Effective mass along ∇x from the ground state's density, in an oblique lattice with plane group p1

In the infinite continuum, H = −∇² + (∇²√ρ)/√ρ has ground state √ρ, where

ρ = 1 − 0.15 C₁ − 0.3 C₂ − 0.25 C₃
C₁ = cos x
C₂ = sin y
C₃ = cos(x + y)

The coordinates are the phases of the reciprocal basis vectors, in which ∇² = ∂x² + 0.5∂x∂y + 1.25∂y². For small k along ∇x the lowest band is φ|k|². Bound φ = m/m*, which is also a mean-field condensate's superfluid fraction at this density.

Bounds are rounded outwards (lower ones down, upper ones up). Percentages come from the printed numbers.

For periodic u, the state √ρ exp(iκ(x + u)) has energy κ²J, where J = ⟨ρ|∇(x + u)|²⟩ is a mean over the cell. The best u is exact to order κ², so φ = min J. Subdividing the cell proves 0.38 ≤ ρ ≤ 1.62, so φ ≥ 0.38. By Cauchy–Schwarz, any conserved current also gives a lower bound. A uniform one gives φ ≥ 1/⟨1/ρ⟩ ≥ 0.89. At fixed x, ρ averages to 1 − 0.15 cos x, so the best u(x) gives the harmonic mean of that, φ ≤ 0.989.

Any u has a residual r = ∇·ρ∇(x + u), and correcting it would lower J by exactly ⟨r (−∇·ρ∇)⁻¹ r⟩. Replacing ρ there by its extremes puts the minimum between J − R/0.38 and J − R/1.62, where R = ⟨r (−∇²)⁻¹ r⟩. These twelve waves are needed, with −∇²f = tf:

wave | t | mean square
f₁ = sin x | 1 | 1/2
f₂ = cos y | 1.25 | 1/2
f₃ = sin(x + y) | 2.75 | 1/2
f₄ = cos x | 1 | 1/2
f₅ = sin y | 1.25 | 1/2
f₆ = cos(x − y) | 1.75 | 1/2
f₇ = cos(x + y) | 2.75 | 1/2
f₈ = sin 2x | 4 | 1/2
f₉ = sin 2y | 5 | 1/2
f₁₀ = sin(2x + y) | 6.25 | 1/2
f₁₁ = cos(x + 2y) | 7 | 1/2
f₁₂ = sin(2x + 2y) | 11 | 1/2

∇x·∇C₁ = −f₁, ∇x·∇C₂ = 0.25 f₂ and ∇x·∇C₃ = −1.25 f₃. So u = 0 has r = 0.15 f₁ − 0.075 f₂ + 0.3125 f₃ and R = 0.15²×(1/2)/1 + 0.075²×(1/2)/1.25 + 0.3125²×(1/2)/2.75 ≈ 0.03126, giving 0.917 ≤ φ ≤ 0.981. Next vary u in f₁, f₂ and f₃.

−∇·(C₁∇f₁) = f₈
−∇·(C₂∇f₁) = (3/8) f₆ − (5/8) f₇
−∇·(C₃∇f₁) = (1/8) f₅ + (9/8) f₁₀
−∇·(C₁∇f₂) = (1/2) f₆ + (3/4) f₇
−∇·(C₂∇f₂) = (5/4) f₉
−∇·(C₃∇f₂) = −(1/8) f₄ + (11/8) f₁₁
−∇·(C₁∇f₃) = (3/4) f₅ + 2 f₁₀
−∇·(C₂∇f₃) = (5/8) f₄ − (17/8) f₁₁
−∇·(C₃∇f₃) = (11/4) f₁₂

With coefficients c₁, c₂ and c₃, J = 1 − 0.15 c₁ + 0.075 c₂ − 0.3125 c₃ + 0.5 c₁² + 0.625 c₂² + 1.375 c₃². Near its minimum, u = 0.15 f₁ − 0.06 f₂ + 0.11 f₃ has J ≈ 0.96876 and
r = 0.01 f₃ + 0.0225 f₄ + 0.0170625 f₅ + 0.012375 f₆ − 0.034875 f₇ + 0.0225 f₈ − 0.0225 f₉ + 0.0751875 f₁₀ − 0.09075 f₁₁ + 0.075625 f₁₂.
Then R ≈ 0.00207 (its largest parts being 28% from f₁₁, 22% from f₁₀ and 13% from f₁₂), so 0.9633 ≤ φ ≤ 0.9675. The best u has the symmetry of ∇x·∇ρ, and all such waves up to a cutoff give:

symmetrized waves in u | J ≤ | φ ≥ | φ ≤ | width/(1 − φ) | time
8 with t ≤ 2.75 | 0.9681 | 0.9640 | 0.9672 | 9.5% | 0.9 ms
22 with t ≤ 7 | 0.96673 | 0.96562 | 0.96647 | 2.5% | 1 ms
50 with t ≤ 17 | 0.96629 | 0.96614 | 0.96626 | 0.36% | 0.9 ms
112 with t ≤ 38.25 | 0.9662205 | 0.9662182 | 0.9662200 | 0.0053% | 1 ms
250 with t ≤ 85 | 0.96621939 | 0.96621937 | 0.96621939 | 5.9×10⁻⁵% | 4 ms

So 1.03496163 ≤ m*/m ≤ 1.03496166. Second order in ρ − 1 gives 1 − 0.03126, which is provably too high, by about 7.5% of 1 − φ. Along ∇y, φ lies in [0.9286, 0.9287], so that direction is heavier.

Changing the modulation gives:

ρ | second order | certified φ
1 − 0.075 C₁ − 0.15 C₂ − 0.125 C₃ | 0.9922 | [0.9920, 0.9921]
1 − 0.3 C₂ − 0.25 C₃ | 0.9800 | [0.9785, 0.9786]
1 − 0.15 C₁ − 0.25 C₃ | 0.9710 | [0.9699, 0.9700]
1 − 0.15 C₁ − 0.3 C₂ | 0.9865 | [0.9860, 0.9861]